Two-sided Dirac bounds for a muon bound to a uniformly charged Ba nucleus

In the continuum in three dimensions (ħ = c = 1, unit mass), the radial Dirac equations are G′ + κG/r = (1 + E − V)F and F′ − κF/r = (1 − E + V)G, with V = −0.409(3 − r²/10.89)/6.6 for r < 3.3 and −0.409/r beyond. This models a fixed nucleus with Z = 56, with rounded parameters and no other forces, and mc² is taken as 105.7 MeV. Bound the lowest level above −1 for κ = −3 (3d5/2), κ = 2 (3d3/2) and κ = −4 (4f7/2). Errors are relative to the binding energy 1 − E.

Bounds are rounded outwards (lower ones down, upper ones up). Errors come from the printed numbers; those marked "under" are worst cases, rounded up.

Eliminating F shows that Q = ∫[(G′ + κG/r)²/(1 + E − V) + (1 − E + V)G²] dr vanishes on an eigenfunction. Its denominator is positive for E > −1, as V ≤ 0. Completing the square with any guess y(r) for −F/G gives Q ≥ ∫(1 + y²)(L − E)G² dr, where L = V + (1 − y² + y′ − 2κy/r)/(1 + y²). So E ≥ inf L. Since Q falls as E rises, any G with Q < 0 at a trial energy under 1 puts a level below it (Talman's minimax). Averages are taken in G². From a simple start, and with coefficients from convex optimization, each step adds the term that does best and can be rounded and proved in interval arithmetic, with near ties going to the shorter formula. A few of the others, picked by rank, are compared with it, using unrounded and uncertified optima. The tables give L at a few radii, the lower bound's error, and the time to round and prove it. Errors are measured from the middle of a validated node count's interval.

Take κ = −3 (3d5/2). As V ≥ −0.409/r, E ≥ √(1 − (0.409/3)²) ≥ 0.99066302 (0.0042%).
1. With y = 0.0684864, y′ + 6y/r = 0.4109184/r and L ≥ 0.99066302, tightest at r = ∞.
A node count gives 0.9906634156 < E < 0.9906634157.
step | L(8) | L(16) | L(24) | L(35) | L(50) | error | time
1 | 0.99066302 | 0.99066302 | 0.99066302 | 0.99066302 | 0.99066302 | 0.0042% | 20 ms
G = r³ e^(−0.14r) has ⟨V⟩ ≈ −0.019086242 and ⟨0.14²/(1.9906664 − V)⟩ ≈ 0.009752618, whose sum is below −0.0093336, so E ≤ 0.9906664 (0.032%). G = r^2.98 e^(−0.137r) has ⟨V⟩ ≈ −0.01880261242 and ⟨(0.02/r + 0.137)²/(1.99066349 − V)⟩ ≈ 0.00946609932, whose sum is below −0.00933651, so E ≤ 0.99066349 (0.00080%). The Schrödinger equation gives about 0.9907070, rest mass included, which these bounds exclude even without the node count.

Take κ = 2 (3d3/2).
1. With y = −2.297/r + 0.062, y′ − 4y/r = 11.485/r² − 0.248/r and L ≥ 0.99024, tightest at r ≈ 21.
2. Adding r/(1 + r) removes 97% of the error. That gain would be 97% as large with 1/(2 + r). With y = −1.75/r − 0.6897 + 0.75854r/(1 + r), y′ − 4y/r = 8.75/r² + 2.7588/r − 0.75854(3 + 4r)/(1 + r)² and L ≥ 0.9905659, tightest at r ≈ 18 and ∞.
3. Adding r/(4 + r²) removes 87% of the error. That gain would be 98% as large with 1/(2 + r). With y = −1.7558/r − 0.579 + 0.647813r/(1 + r) − 0.1012r/(4 + r²), y′ − 4y/r = 8.779/r² + 2.316/r − 0.647813(3 + 4r)/(1 + r)² + 0.1012(12 + 5r²)/(4 + r²)² and L ≥ 0.990574, tightest at r ≈ 25 and ∞.
A node count gives 0.9905752227 < E < 0.9905752229.
step | L(8) | L(15) | L(24) | L(35) | L(50) | error | time
1 | 0.99369 | 0.99049 | 0.99028 | 0.99058 | 0.99094 | 3.6% | 0.1 s
2 | 0.990694 | 0.9905689 | 0.9905683 | 0.9905731 | 0.9905753 | 0.099% | 0.3 s
3 | 0.9905751 | 0.9905742 | 0.9905741 | 0.9905741 | 0.9905742 | 0.013% | 0.4 s
G = r³ e^(−0.14r) has ⟨V⟩ ≈ −0.019086242 and ⟨(5/r − 0.14)²/(1.9905765 − V)⟩ ≈ 0.009662650, whose sum is below −0.0094235, so E ≤ 0.9905765 (0.014%). G = r^2.94 e^(−0.137r) has ⟨V⟩ ≈ −0.01905834870 and ⟨(4.94/r − 0.137)²/(1.99057532 − V)⟩ ≈ 0.00963365923, whose sum is below −0.00942468, so E ≤ 0.99057532 (0.0010%).

Take κ = −4 (4f7/2). As V ≥ −0.409/r, E ≥ √(1 − (0.409/4)²) ≥ 0.99475873331 (under 6×10⁻⁶%).
1. With y = 0.0512594 − 0.00000007r/(2 + r), y′ + 8y/r = 0.4100752/r − 0.00000014(9 + 4r)/(2 + r)² and L ≥ 0.99475873321, tightest at r ≈ 44.
A node count gives 0.9947587335 < E < 0.9947587336.
step | L(20) | L(29) | L(42) | L(59) | L(80) | error | time
1 | 0.99475873388 | 0.99475873335 | 0.99475873322 | 0.99475873325 | 0.99475873331 | 6.5×10⁻⁶% | 0.1 s
G = r⁴ e^(−0.1r) has ⟨V⟩ ≈ −0.010225000 and ⟨0.1²/(1.9947626 − V)⟩ ≈ 0.004987580, whose sum is below −0.0052374, so E ≤ 0.9947626 (0.074%). G = r^3.97 e^(−0.102r) has ⟨V⟩ ≈ −0.010508312102 and ⟨(0.03/r + 0.102)²/(1.99475874 − V)⟩ ≈ 0.005267049658, whose sum is below −0.00524126, so E ≤ 0.99475874 (0.00012%).

Without the node counts, the best bounds above put E(2) − E(−3) between −0.00946 and −0.00926 MeV, which fixes the sign of this spin–orbit splitting, and E(−4) − E(2) between 0.44218 and 0.44233 MeV.